Anticommuting sets for a compass model in a field on an infinite two-leg ladder

Each site has a spin ½ with Pauli matrices X, Y, Z, and a string is a product of these. H is the sum of h over all shifts of the site numbers by multiples of 2. Enclose the ground-state energy per cell, e₀, for
  (a) h = −Z₁Z₂ − X₁X₃ − X₂X₄ − Y₁ − Y₂
  (b) h = −4Z₁Z₂ − 3X₁X₃ − X₂X₄ − X₁ − X₂
  (c) h = −Z₁Z₂ − X₁X₃ − 3X₂X₄ − Y₁ − Y₂
  (d) h = −Z₁Z₂ − X₁X₃ − X₂X₄ − 2X₁ − 2X₂

Bounds are rounded outwards (lower ones down, upper ones up). Percentages come from the rounded numbers as printed.

(a) Giving each term its own lowest eigenvalue, e₀ ≥ −5. After averaging the state over shifts, a string and its shifts have the same mean. These terms anticommute:
  Z₁Z₂ with X₁X₃, X₂X₄, Y₁, Y₂
  X₁X₃ with Y₁, Z₃Z₄, Y₃
  X₂X₄ with Y₂, Z₃Z₄, Y₄
A sum Σ aP of mutually anticommuting strings squares to Σ a², so it is at least −√(Σ a²). Splitting the terms into such groups,
  −Y₁ − Z₁Z₂ − X₁X₃ ≥ −√(1 + 1 + 1) = −√3
  −Y₂ − X₂X₄ ≥ −√(1 + 1) = −√2
and e₀ ≥ −√2 − √3 ≥ −3.1463.

Putting a = ⟨P⟩ gives Σ⟨P⟩² ≤ 1 on any such set. These inequalities can be added with weights, even where the sets overlap. The weighted sets
  1 × {Z₁Z₂, X₁X₃, Y₁}
  1 × {Z₁Z₂, X₂X₄, Y₂}
add up to 2⟨Z₁Z₂⟩² + ⟨X₁X₃⟩² + ⟨X₂X₄⟩² + ⟨Y₁⟩² + ⟨Y₂⟩² ≤ 2. By Cauchy–Schwarz, with each squared coupling divided by its coefficient in that sum,
  ⟨h⟩² ≤ 2·(1/2 + 1 + 1 + 1 + 1) = 9,
so e₀ ≥ −3.

For an upper bound, take the state (unnormalized, with Z = 1 on ↑), repeated every two sites:
  5|↑↑⟩ + (3 + 2i)|↑↓⟩ + (3 + 2i)|↓↑⟩ + (2 + 4i)|↓↓⟩ on sites 1 and 2, with ⟨X₁⟩ = ⟨X₂⟩ = 58/71, ⟨Y₁⟩ = ⟨Y₂⟩ = 36/71, ⟨Z₁Z₂⟩ = 19/71
A term's mean is the product of its parts' means in the blocks. This gives ⟨h⟩ = −19/71 − (58/71)·(58/71) − (58/71)·(58/71) − 36/71 − 36/71 ≤ −2.6163.

Hence −3 ≤ e₀ ≤ −2.6163, a gap of 15% of the trial energy's depth below the spectrum's mean (at 0). A ring of 12 sites gives −2.731 (uncertified).

(b) Term by term, e₀ ≥ −10. These terms anticommute:
  Z₁Z₂ with X₁X₃, X₂X₄, X₁, X₂
  X₁X₃ with Z₃Z₄
  X₂X₄ with Z₃Z₄
Grouping the terms,
  −4Z₁Z₂ − 3X₁X₃ ≥ −√(16 + 9) = −5
  −X₁ − X₂ − X₂X₄ ≥ −3 (term by term)
and e₀ ≥ −8.

The weighted sets
  1 × {Z₁Z₂, X₁}
  1 × {Z₁Z₂, X₂}
  3 × {Z₁Z₂, X₁X₃}
  1 × {Z₁Z₂, X₂X₄}
add up to 6⟨Z₁Z₂⟩² + 3⟨X₁X₃⟩² + ⟨X₂X₄⟩² + ⟨X₁⟩² + ⟨X₂⟩² ≤ 6. By Cauchy–Schwarz,
  ⟨h⟩² ≤ 6·(16/6 + 9/3 + 1 + 1 + 1) = 52,
so e₀ ≥ −2√13 ≥ −7.2112.

For an upper bound, take the state, repeated every two sites:
  3|↑↑⟩ + 2|↑↓⟩ + 2|↓↑⟩ + 3|↓↓⟩ on sites 1 and 2, with ⟨X₁⟩ = ⟨X₂⟩ = 12/13, ⟨Z₁Z₂⟩ = 5/13
This gives ⟨h⟩ = −4·(5/13) − 3·(12/13)·(12/13) − (12/13)·(12/13) − 12/13 − 12/13 = −1148/169 ≤ −6.7928.

Hence −7.2112 ≤ e₀ ≤ −6.7928, a gap of 6.2% of the trial energy's depth below the spectrum's mean (at 0). A ring of 12 sites gives −6.809.

(c) Term by term, e₀ ≥ −7. These terms anticommute:
  Z₁Z₂ with X₁X₃, X₂X₄, Y₁, Y₂
  X₁X₃ with Y₁, Z₃Z₄, Y₃
  X₂X₄ with Y₂, Z₃Z₄, Y₄
Grouping the terms,
  −Y₁ − X₁X₃ ≥ −√(1 + 1) = −√2
  −Z₁Z₂ − Y₂ − 3X₂X₄ ≥ −√(1 + 1 + 9) = −√11
and e₀ ≥ −√2 − √11 ≥ −4.7309.

The weighted sets
  3 × {Z₁Z₂, X₁X₃, Y₁}
  7 × {Z₁Z₂, X₂X₄, Y₂}
add up to 10⟨Z₁Z₂⟩² + 3⟨X₁X₃⟩² + 7⟨X₂X₄⟩² + 3⟨Y₁⟩² + 7⟨Y₂⟩² ≤ 10. By Cauchy–Schwarz,
  ⟨h⟩² ≤ 10·(1/10 + 1/3 + 9/7 + 1/3 + 1/7) = 461/21,
so e₀ ≥ −4.6854.

For an upper bound, take the state, repeated every two sites:
  6|↑↑⟩ + (−5 + i)|↑↓⟩ + (5 + 3i)|↓↑⟩ + (−6 − 2i)|↓↓⟩ on sites 1 and 2, with ⟨X₁⟩ = 29/34, ⟨Y₁⟩ = 1/2, ⟨X₂⟩ = −33/34, ⟨Y₂⟩ = 7/34, ⟨Z₁Z₂⟩ = 2/17
This gives ⟨h⟩ = −2/17 − (29/34)·(29/34) − 3·(−33/34)·(−33/34) − 1/2 − 7/34 = −1265/289 ≤ −4.3771.

Hence −4.6854 ≤ e₀ ≤ −4.3771, a gap of 7.0% of the trial energy's depth below the spectrum's mean (at 0). A ring of 12 sites gives −4.437.

(d) Term by term, e₀ ≥ −7. These terms anticommute:
  Z₁Z₂ with X₁X₃, X₂X₄, X₁, X₂
  X₁X₃ with Z₃Z₄
  X₂X₄ with Z₃Z₄
Grouping the terms,
  −2X₂ − Z₁Z₂ ≥ −√(4 + 1) = −√5
  −2X₁ − X₁X₃ − X₂X₄ ≥ −4 (term by term)
and e₀ ≥ −4 − √5 ≥ −6.2361.

The weighted sets
  2 × {Z₁Z₂, X₁}
  2 × {Z₁Z₂, X₂}
  1 × {Z₁Z₂, X₁X₃}
  1 × {Z₁Z₂, X₂X₄}
add up to 6⟨Z₁Z₂⟩² + ⟨X₁X₃⟩² + ⟨X₂X₄⟩² + 2⟨X₁⟩² + 2⟨X₂⟩² ≤ 6. By Cauchy–Schwarz,
  ⟨h⟩² ≤ 6·(1/6 + 1 + 1 + 4/2 + 4/2) = 37,
so e₀ ≥ −√37 ≥ −6.0828.

For an upper bound, take the state, repeated every two sites:
  7|↑↑⟩ + 6|↑↓⟩ + 6|↓↑⟩ + 7|↓↓⟩ on sites 1 and 2, with ⟨X₁⟩ = ⟨X₂⟩ = 84/85, ⟨Z₁Z₂⟩ = 13/85
This gives ⟨h⟩ = −13/85 − (84/85)·(84/85) − (84/85)·(84/85) − 2·(84/85) − 2·(84/85) ≤ −6.0591.

Hence −6.0828 ≤ e₀ ≤ −6.0591, a gap of 0.39% of the trial energy's depth below the spectrum's mean (at 0). A ring of 12 sites gives −6.062.